Effective mass along ∇x from the ground state's density, in a rhombohedral lattice with space group R3̄m

In the infinite continuum, H = −∇² + (∇²√ρ)/√ρ has ground state √ρ, where

ρ = 1 − 0.25 C₁
C₁ = cos(x + z) + cos(y − z) + cos(x − y − z)

The coordinates are the phases of the reciprocal basis vectors, in which ∇² = ∂x² + ∂x∂y + ∂y² + 0.1∂z². For small k along ∇x the lowest band is φ|k|². Bound φ = m/m*, which is also a mean-field condensate's superfluid fraction at this density.

Bounds are rounded outwards (lower ones down, upper ones up). Percentages come from the printed numbers.

For periodic u, the state √ρ exp(iκ(x + u)) has energy κ²J, where J = ⟨ρ|∇(x + u)|²⟩ is a mean over the cell. The best u is exact to order κ², so φ = min J. Term by term, 0.25 ≤ ρ ≤ 1.75, so φ ≥ 0.25. By Cauchy–Schwarz, any conserved current also gives a lower bound. A uniform one gives φ ≥ 1/⟨1/ρ⟩ ≥ 0.88. At fixed x, ρ averages to 1, so no u(x) improves on φ ≤ 1.

Any u has a residual r = ∇·ρ∇(x + u), and correcting it would lower J by exactly ⟨r (−∇·ρ∇)⁻¹ r⟩. Replacing ρ there by its extremes puts the minimum between J − R/0.25 and J − R/1.75, where R = ⟨r (−∇²)⁻¹ r⟩. These seven waves are needed, with −∇²f = tf:

wave | t | mean square
f₁ = sin(x + z) | 1.1 | 1/2
f₂ = sin(y − z) + sin(x − y − z) | 1.1 | 1
f₃ = sin(x − 2z) | 1.4 | 1/2
f₄ = sin(y + 2z) + sin(x − y + 2z) | 1.4 | 1
f₅ = sin(2x − y) + sin(x + y) | 3 | 1
f₆ = sin(2x + 2z) | 4.4 | 1/2
f₇ = sin(2y − 2z) + sin(2x − 2y − 2z) | 4.4 | 1

∇x·∇C₁ = −f₁ − 0.5 f₂. So u = 0 has r = 0.25 f₁ + 0.125 f₂ and R = 0.25²×(1/2)/1.1 + 0.125²×1/1.1 ≈ 0.04261, giving 0.829 ≤ φ ≤ 0.976, which gains nothing from below. Next vary u in f₁ and f₂.

−∇·(C₁∇f₁) = (7/20) f₄ + (3/4) f₅ + (11/10) f₆
−∇·(C₁∇f₂) = (7/10) f₃ − (7/20) f₄ + (3/4) f₅ + (11/10) f₇

With coefficients c₁ and c₂, J = 1 − 0.25 c₁ − 0.25 c₂ + 0.55 c₁² + 1.1 c₂². Near its minimum, u = 0.23 f₁ + 0.11 f₂ has J ≈ 0.95741 and
r = −0.003 f₁ + 0.004 f₂ + 0.01925 f₃ + 0.0105 f₄ + 0.06375 f₅ + 0.06325 f₆ + 0.03025 f₇.
Then R ≈ 0.002247 (its largest parts being 60% from f₅, 20% from f₆ and 9.3% from f₇), so 0.9484 ≤ φ ≤ 0.9562. The best u has the symmetry of ∇x·∇ρ, and all such waves up to a cutoff give:

symmetrized waves in u | J ≤ | φ ≥ | φ ≤ | width/(1 − φ) | time
3 with t ≤ 1.1 | 0.9574 | 0.9484 | 0.9562 | 17% | 39 ms
7 with t ≤ 2.6 | 0.9572 | 0.9489 | 0.9560 | 16% | 4 ms
16 with t ≤ 4.1 | 0.9557 | 0.9525 | 0.9553 | 6.2% | 0.6 ms
36 with t ≤ 8.1 | 0.95476 | 0.95461 | 0.95474 | 0.29% | 1 ms
81 with t ≤ 14 | 0.9547064 | 0.9546967 | 0.9547050 | 0.018% | 2 ms
181 with t ≤ 25.1 | 0.95470307 | 0.95470231 | 0.95470296 | 0.0014% | 4 ms

So 1.04744621 ≤ m*/m ≤ 1.04744693. Second order in ρ − 1 gives 1 − 0.04261, which is provably too high, by about 5.9% of 1 − φ. Along ∇z, φ lies in [0.9911, 0.9912], so that direction is lighter.

Changing the modulation gives:

ρ | second order | certified φ
1 − 0.125 C₁ | 0.9893 | [0.9892, 0.9893]